Two qubits with XY exchange, and two modes with longitudinal and transverse coupling

With Pauli matrices X, Y, Z and untruncated oscillators a and b, in units of a's quantum,
H = Z₁ + Z₂ + 0.5(X₁X₂ + Y₁Y₂) + a†a + 1.5b†b + (0.3Z₁ + 0.15Z₂)(a + a†) + 0.3(X₁ − X₂)(b + b†).
Bound the ground energy E from below, by sums of squares and by constraints on the ground state's moments.

Bounds are rounded outwards (lower ones down, upper ones up). Gaps and percentages come from the printed numbers, unless stated otherwise.

H is real and commutes with Z₁Z₂(−1)^(b†b). A Ritz state with up to 8 quanta gives E ≤ −2.26924225, which is S ≈ 0.269 below the uncoupled level at −2.000. Dropping the squares A†A with A = 0.3Z₁ + 0.15Z₂ + a and 1.5A†A with A = 0.2(X₁ − X₂) + b leaves −0.2325 + Z₁ + Z₂ + 0.62X₁X₂ + 0.5Y₁Y₂ − 0.09Z₁Z₂, so E ≥ −2.3261, a gap of 0.21 S.

Any other squares A†A may be dropped too, if what remains acts on the qubits alone. Letting A combine a, a†, b, b† and qubit operators of the same symmetry gives −2.2739, closing 92% of that gap. Further terms in A, the best pair first, with the runners-up in brackets:
X₁b and X₁b†: −2.2712, 97% closed (in their place, the pair with X₁a would reach about −2.2712 and that with iY₁b −2.2712).
Z₁a and Z₁a†: −2.26990, 99% closed (in their place, the pair with iY₂b would reach about −2.27041 and that with iX₁Y₂a −2.27041).
iY₁Z₂b and iY₁Z₂b†: −2.26951, 99.5% closed (in their place, the pair with X₁Z₂b would reach about −2.26954 and that with X₂b −2.26956).
X₁X₂a and X₁X₂a†: −2.269294, 99.9% closed (in their place, the pair with iX₁Y₂a would reach about −2.269294 and that with Z₁X₂b −2.269294).

Pruned and rounded, such a certificate is H = R + Σ Qᵢⱼvᵢ†vⱼ, with Q positive semidefinite and given by its lower triangle:
v = (1, Z₁, X₁X₂, iX₁Y₂, Z₁Z₂, a, Z₁a, X₁b, X₁b†),
Q = [0.379; 0.258, 0.249; −0.045, −0.023, 0.289; 0.025, 0.024, −0.26, 0.253; 0.043, −0.002, 0.002, −0.002, 0.023; 0, 0, 0, 0, 0, 0.001; 0.3, 0, 0, 0, 0.15, 0, 0.999; 0.238, 0.063, −0.238, 0.064, −0.001, 0, 0, 1.47; 0.062, 0.063, −0.062, 0.064, −0.001, 0, 0, 0, 0.03].
Expanding reproduces H's terms with oscillators, here up to adjoints:
Z₁a: 0.3
Z₂a: 0.15
X₁b: 0.238 + 0.062 = 0.3
X₂b: −0.238 − 0.062 = −0.3
a†a: 0.001 + 0.999 = 1
b†b: 1.47 + 0.03 = 1.5
iY₁b: 0.063 − 0.063 = 0
iY₂b: −0.064 + 0.064 = 0
iY₁Z₂b: −0.001 + 0.001 = 0
What remains is R = −1.223 + 0.484(Z₁ + Z₂) + 0.59X₁X₂ + 0.552Y₁Y₂ − 0.086Z₁Z₂, whose lowest eigenvalue gives E ≥ −2.279. This short version closes 83% of the first gap.

Allowing every A that is linear in the oscillators is the same as minimizing ⟨H⟩ over moments of degree 2 with all ⟨A†A⟩ ≥ 0, and gives −2.269259. An eigenstate also has ⟨[H, O]⟩ = 0, which that optimum violates. For example, with shares from unrounded bounds:
[H, Z₁Z₂a] = −0.15Z₁ − 0.3Z₂ − Z₁Z₂a − 0.6i(Y₁Z₂ab + Y₁Z₂b†a − Z₁Y₂ab − Z₁Y₂b†a) has the mean −2.9e-4. Imposed alone, it closes under 1% of what is left.
[H, Z₁a] = −0.3 − 0.15Z₁Z₂ − Z₁a + i(X₁Y₂a − Y₁X₂a) − 0.6i(Y₁ab + Y₁b†a) has the mean 2.1e-4. Imposed alone, it closes under 1% of what is left.
A ground state has ⟨O†[H, O]⟩ ≥ 0 as well, since O cannot lower its energy. The cases that limit the fourth moments are
O = a²: ⟨0.6Z₁a†²a + 0.3Z₂a†²a + 2a†²a²⟩ ≤ 0.
O = ab: ⟨0.3(X₁a†b†a − X₂a†b†a + Z₁a†b†b) + 0.15Z₂a†b†b + 2.5a†b†ab⟩ ≤ 0.
O = b²: ⟨0.6(X₁b†²b − X₂b†²b) + 3b†²b²⟩ ≤ 0.

In the table O runs over the products whose commutator fits the degree, and ⟨Oᵢ†[H, Oⱼ]⟩ is a positive matrix.
constraints | moments | lower bound | gap/S | time
degree 2: squares | 65 | −2.269259 | 6.2e-5 | 20 ms
and [H, O] | 65 | −2.2692517 | 3.5e-5 | 20 ms
and O†[H, O] | 65 | −2.2692517 | 3.5e-5 | 40 ms
degree 4: squares alone | 291 | −2.269259 | 6.2e-5 | 0.3 s
and O†[H, O] for O = a², ab, b² | 291 | −2.26924254 | 1.1e-6 | 0.2 s
and [H, O] | 291 | −2.26924241 | 5.9e-7 | 0.3 s
and O†[H, O] | 291 | −2.26924228* | 1.1e-7 | 0.7 s
*Proved, but the solver was too inaccurate to tell whether these constraints give more.
Squares of degree 4 alone gain nothing, as their quartic terms cannot cancel. The solver's residuals are bounded with the ground state's ‖aᵏψ‖ ≤ 0.45ᵏ and ‖bᵏψ‖ ≤ 0.4ᵏ, which follow from taking those powers for O. Maximizing ⟨H⟩ under the last row's constraints gives E ≤ −2.2692422 with no trial state.

With ⟨H⟩ held below the Ritz bound, the sixth row encloses these moments of the equal mixture of ground states:
moment | first row's optimum (uncertified) | proved
⟨Z₁⟩ | −0.975 | [−0.9756, −0.9755]
⟨Z₂⟩ | −0.974 | [−0.9738, −0.9737]
⟨X₁X₂⟩ | −0.053 | [−0.0535, −0.0534]
⟨Y₁Y₂⟩ | 0.004 | [0.0044, 0.0045]
⟨Z₁a⟩ | −0.432 | [−0.4317, −0.4316]
⟨Z₂a⟩ | −0.430 | [−0.4299, −0.4298]
⟨X₁b⟩ | −0.115 | [−0.1151, −0.1150]
⟨X₂b⟩ | 0.120 | [0.1197, 0.1198]
⟨a²⟩ | 0.194 | [0.1939, 0.1940]